Bosons with frustrated hopping on the kagome bilayer at fixed chemical potential: moment bootstrap

Each site of the infinite kagome bilayer (one layer directly above the other) holds any number of bosons, n = b†b. A site has 4 in-plane bonds and 1 interlayer bond.
H = Σ_in-plane (b_i†b_j + h.c.) + 2 Σ_interlayer (b_i†b_j + h.c.) + 5 Σ n_i(n_i − 1) − 3 Σ n_i.
Bound e, the lowest energy per site over all particle numbers.

Bounds and proved ranges are rounded outwards (lower ends down, upper ends up). Gaps come from the rounded bounds.

For a first lower bound, dropping (b_i + b_j)†(b_i + b_j) ≥ 0 from every bond leaves 5n(n − 1) − 9n on each site. For n = 0, 1, 2, … this convex function starts 0, −9, −8, 3, so e ≥ −9.

Trial states give the upper bounds −4.12 from a mean-field product with ⟨n⟩ = 1.02 and |⟨b⟩| = 0.86; −4.29 from a product of clusters of 4 sites.

The bootstrap works with the moments of a large periodic lattice's ground state, which stays a ground state when averaged over the space group, complex conjugation and the global phase. Let 1 be a neighbour of site 0 across an in-plane bond and 2 be a neighbour across an interlayer bond, and average over the choices. Then
e = −3⟨n⟩ + 5⟨b†²b²⟩ + 4⟨b₀†b₁⟩ + 2⟨b₀†b₂⟩.
Minimizing this under constraints that the ground state obeys gives a lower bound. For any operators O, the matrix ⟨O†O′⟩ is positive (positivity), and ⟨[H, O]⟩ = 0 (stationarity). As no O can lower the energy, the matrix G(O, O′) = ½⟨O†[H, O′] + O′†[H, O]⟩ is positive too (stability). For example,
G(b, b) = 3⟨n⟩ − 10⟨b†²b²⟩ − 4⟨b₀†b₁⟩ − 2⟨b₀†b₂⟩
G(b†, b†) = −3 + 17⟨n⟩ + 10⟨b†²b²⟩ + 4⟨b₀†b₁⟩ + 2⟨b₀†b₂⟩
G(n, n) = −4⟨b₀†b₁⟩ − 2⟨b₀†b₂⟩
G(b², b²) = −4⟨b†²b²⟩ − 20⟨b†³b³⟩ − 8⟨b₀†²b₀b₁⟩ − 4⟨b₀†²b₀b₂⟩
G(b†b², b†b²) = −7⟨b†²b²⟩ − 27⟨b†³b³⟩ − 10⟨b†⁴b⁴⟩ − 8⟨b₀†²b₀b₁⟩ − 4⟨b₀†²b₀b₂⟩ − 4⟨b₀†³b₀²b₁⟩ − 2⟨b₀†³b₀²b₂⟩
G(b†², b†²) = 8 + 136⟨n⟩ + 124⟨b†²b²⟩ + 20⟨b†³b³⟩ + 16⟨b₀†b₁⟩ + 8⟨b₀†b₂⟩ + 8⟨b₀†²b₀b₁⟩ + 4⟨b₀†²b₀b₂⟩
G(b, b†b²) = −7⟨b†²b²⟩ − 10⟨b†³b³⟩ − 4⟨b₀†²b₀b₁⟩ − 2⟨b₀†²b₀b₂⟩

The first rung is positivity for the operators 1, b₀², b₀³, and b, b† and n on site 0 and its 5 neighbours. Later rungs add stationarity and stability, which grow with the moments in use, and these groups of operators with their adjoints (not counting any that the first rung has):
hops (10 operators): b_i†b_j, n_j on bonds at site 0
far (24 operators): b within two steps
cubics (52 operators): b_i, n_i b_i, n_i b_j, b_i†b_j² on the hops' bonds
pairs (21 operators): b_i², b_i b_j there
quartics (31 operators): b_i†²b_i², b_i†²b_i b_j, n_i n_j there
integers: ⟨O†(n₀ − m)(n₀ − m − 1)O′⟩ is positive, for m = 0…3 and O of degree 2 or less
Each dual certificate is checked in interval arithmetic. Its residual is controlled by a priori bounds ⟨b†ᵏbᵏ⟩ ≤ 1.9, 1.8, 1.5, 1.7, … for k = 1, 2, …, which follow from G(bᵏ, bᵏ) ≥ 0.

Each row keeps the earlier constraints. Where there was a choice, the first column shows the gap that each candidate would leave, and the best was taken. Gaps to −4.29 are relative to the size of the best trial state's hopping energy, which is 2.96.
gap if added | added | moments | largest matrix | e ≥ | gap | seconds (other candidates excluded)
– | first rung | 13 | 7 | −7.21 | 99% | 0.02
– | stationarity and stability | 23 | 7 | −7.21 | 99% | 0.02
hops 31%, far 99%, cubics 39%, pairs 99%, quartics 87%, integers 92% | hops | 122 | 17 | −5.22 | 31% | 0.09
far 31%, cubics 26%, pairs 30%, quartics 22%, integers 31% | quartics | 300 | 48 | −4.95 | 22% | 0.2
far 22%, cubics 21%, pairs 22%, integers 22% | cubics | 804 | 48 | −4.90 | 21% | 2
far 18%, pairs 21%, integers 20% | far | 1121 | 48 | −4.82 | 18% | 3
pairs 18%, integers 18% | integers | 1121 | 48 | −4.81 | 18% | 4
– | pairs | 1121 | 48 | −4.81 | 18% | 5
The last rung has 106 stationarity equations. Its gap is 31% without stability, 26%* without quartics, 22% without cubics, 22% without hops, 20% without far and still 18% without any one of integers, stationarity or pairs. An asterisk means that the solver stalled short of the optimum, and the entry is the best that was certified with those constraints or some of them.

Some optimal moments of the first and last rungs follow. They are uncertified, and quantities at an optimum use their unrounded values. Extremizing a moment on the last rung, with the energy held below the best trial state's, proves a range for it. A dash marks a first-rung moment that isn't in e, or a range that wasn't calculated.
moment | first rung | last rung | proved range
⟨n⟩ | 1.20 | 1.05 | 0.85 to 1.23
⟨b†²b²⟩ | 0.24 | 0.33 | 0.10 to 0.59
⟨b₀†b₁⟩ | −0.60 | −0.41 | −0.50 to −0.17
⟨b₀†b₂⟩ | −1.200 | −0.826 | –
⟨n₀n₁⟩ | – | 1.076 | –
⟨b†³b³⟩ | – | 0.025 | –
At the last optimum, G(b, b†b²)² ≤ G(b, b) G(b†b², b†b²) reads 0.475² ≤ 3.17 × 1.43. The bounds leave open whether the density is exactly 1. In all, −4.81 ≤ e ≤ −4.29. Fitted to the last rung's moments, the operator A ≈ b₀ + 1.36n₀b₀ + 0.43 Σ_in-plane b_j + 0.72 Σ_interlayer b_j − 0.077n₀ Σ_in-plane b_j − 0.048n₀ Σ_interlayer b_j + 0.15 Σ_in-plane n_j b_j + 0.27 Σ_interlayer n_j b_j has ⟨A†A⟩ = 0.0034 before rounding, against 1.1 for its first term alone, so its square is a nearly tight constraint.

With stationarity, stability, hops, quartics and cubics added, at other chemical potentials:
coefficient of Σ n | e ≥ | trial state's e | ⟨n⟩
−1/2 | −2.53 | −2.00 | 0.55 to 1.06
−11/2 | −7.85 | −7.16 | 1.00 to 1.56
−8 | −11.47 | −10.68 | 1.26 to 1.83